Sharing the kinetic energy among the terms of the potential 0.25√r + 4r^(3/2) + 0.25r² + r⁴ in two dimensions

In the continuum in two dimensions, H = −∇² + V(r) (ħ = 1, mass ½), with V(r) = 0.25√r + 4r^(3/2) + 0.25r² + r⁴. Bound the lowest level E for |m| = 1, |m| = 2 and |m| = 4 by splitting H into four one-term problems. Errors, in brackets, are relative to the kinetic energy.

Bounds are rounded outwards (lower ones down, upper ones up), and the scaled levels ε are rounded down. Errors come from the printed numbers.

Give each term a share x of T = −∇². The lowest level of a sum is at least the sum of the lowest levels, which by scaling are 0.25^(4/5) x^(1/5) ε for 0.25√r, 4^(4/7) x^(3/7) ε for 4r^(3/2), 0.5√x ε for 0.25r² and x^(2/3) ε for r⁴. Each ε is the level for coefficients of unit size. It depends on λ, where the centrifugal term is (λ² − ¼)/r². For r², ε = 2 + 2λ. Validated node counts bound ε from below in the other cases. The best shares make ⟨T⟩ equal in the pieces' own ground states. Next, λ²/r² can have its own shares y, so that a piece's kinetic part is proportional to x(−d²/dr² − 1/(4r²)) + yλ²/r², and its own λ is λ√(y/x). The best y make the pieces agree on ⟨1/r²⟩ too. Moments are uncertified, as is a piece's slack, which is its energy in the true state minus its lowest level. Errors are measured from the middle of the true level's interval.

For |m| = 1, λ = 1, and the true level has 9.60646 < E < 9.60647, ⟨T⟩ ≈ 4.81 and ⟨1/r²⟩ ≈ 2.36. With ε = 2.08626, 3.49335, 4 and 5.39422, equal shares give 0.522 + 4.258 + 1.000 + 2.141, or E ≥ 7.92 (35%), and ⟨T⟩ ≈ 0.417, 7.30, 2.00 and 5.71. Shares 0.0118, 0.5227, 0.0435 and 0.422 give 0.2832 + 5.8415 + 0.4171 + 3.0348, or E ≥ 9.576 (0.63%), with ⟨T⟩ ≈ 4.80, 4.79, 4.79 and 4.79, and ⟨1/r²⟩ ≈ 2.65, 2.46, 2.40 and 2.21. With both kinds of share:
term | x | y | own λ | ε | level | ⟨1/r²⟩ | share of slack
0.25√r | 0.009 | 0.0148 | 1.2824 | 2.21101 | 0.2843 | 2.36 | 4%
4r^(3/2) | 0.479 | 0.5693 | 1.0902 | 3.63181 | 5.8500 | 2.36 | 48%
0.25r² | 0.042 | 0.0449 | 1.0339 | 4.06789 | 0.4168 | 2.36 | 1%
r⁴ | 0.47 | 0.371 | 0.88846 | 5.02754 | 3.0392 | 2.36 | 47%
This sums to E ≥ 9.590 (0.34%), so y removes 46% of the error. The radial function r exp(−½(r/b)²) has ⟨H⟩ ≈ 2/b² + 0.283251√b + 6.43344b^(3/2) + 0.5b² + 6b⁴. At b = 0.644 that is 4.82234 + 0.22731 + 3.32485 + 0.20737 + 1.03204, so E ≤ 9.6140 (0.16%). The radial function r exp(−½(r/b)^2.1) has ⟨H⟩ ≈ 2.191347/b² + 0.27742√b + 6.02174b^(3/2) + 0.456765b² + 4.92844b⁴. At b = 0.675 that is 4.80954 + 0.22792 + 3.33947 + 0.20811 + 1.02312, so E ≤ 9.6082 (0.036%).

For |m| = 2, λ = 2, and the true level has 14.40713 < E < 14.40714, ⟨T⟩ ≈ 7.50 and ⟨1/r²⟩ ≈ 1.22. With ε = 2.48857, 4.98674, 6 and 8.92808, equal shares give 0.622 + 6.079 + 1.500 + 3.543, or E ≥ 11.74 (36%), and ⟨T⟩ ≈ 0.498, 10.4, 3.00 and 9.45. Shares 0.00845, 0.447, 0.0402 and 0.50435 give 0.3160 + 7.7980 + 0.6015 + 5.6569, or E ≥ 14.372 (0.47%), with ⟨T⟩ ≈ 7.48, 7.48, 7.48 and 7.48, and ⟨1/r²⟩ ≈ 1.33, 1.27, 1.25 and 1.17. With both kinds of share:
term | x | y | own λ | ε | level | ⟨1/r²⟩
0.25√r | 0.0057 | 0.00996 | 2.6438 | 2.70328 | 0.3173 | 1.22
4r^(3/2) | 0.38 | 0.48224 | 2.2530 | 5.35231 | 7.8070 | 1.22
0.25r² | 0.037 | 0.0418 | 2.1258 | 6.25154 | 0.6013 | 1.22
r⁴ | 0.5773 | 0.466 | 1.7969 | 8.17695 | 5.6693 | 1.22
This sums to E ≥ 14.394 (0.18%), so y removes 63% of the error. The radial function r² exp(−½(r/b)^2.2) has ⟨H⟩ ≈ 3.676833/b² + 0.303796√b + 7.626608b^(3/2) + 0.613497b² + 7.84916b⁴. At b = 0.7 that is 7.50374 + 0.25417 + 4.46661 + 0.30061 + 1.88458, so E ≤ 14.4098 (0.036%).

For |m| = 4, λ = 4, and the true level has 24.56566 < E < 24.56567, ⟨T⟩ ≈ 13.4 and ⟨1/r²⟩ ≈ 0.659. With ε = 3.08742, 7.78024, 10 and 17.0776, equal shares give 0.77 + 9.48 + 2.50 + 6.78, or E ≥ 19.5 (38%), and ⟨T⟩ ≈ 0.617, 16.3, 5.00 and 18.1. Shares 0.00533, 0.35, 0.0347 and 0.60997 give 0.3575 + 10.9554 + 0.9314 + 12.2829, or E ≥ 24.527 (0.29%), with ⟨T⟩ ≈ 13.4, 13.4, 13.4 and 13.4, and ⟨1/r²⟩ ≈ 0.699, 0.679, 0.671 and 0.645. With both kinds of share:
term | x | y | own λ | ε | level | ⟨1/r²⟩
0.25√r | 0.0031 | 0.00595 | 5.5416 | 3.45153 | 0.35862 | 0.659
4r^(3/2) | 0.27 | 0.372 | 4.6952 | 8.70994 | 10.97358 | 0.659
0.25r² | 0.03 | 0.036 | 4.3818 | 10.7635 | 0.93215 | 0.659
r⁴ | 0.6969 | 0.58605 | 3.6681 | 15.6397 | 12.29350 | 0.659
This sums to E ≥ 24.5578 (0.059%), so y removes 80% of the error. The radial function r⁴ exp(−½(r/b)^2.2) has ⟨H⟩ ≈ 6.377924/b² + 0.345816√b + 10.969815b^(3/2) + 0.981544b² + 18.2198b⁴. At b = 0.689 that is 13.43510 + 0.28705 + 6.27376 + 0.46596 + 4.10601, so E ≤ 24.5679 (0.017%).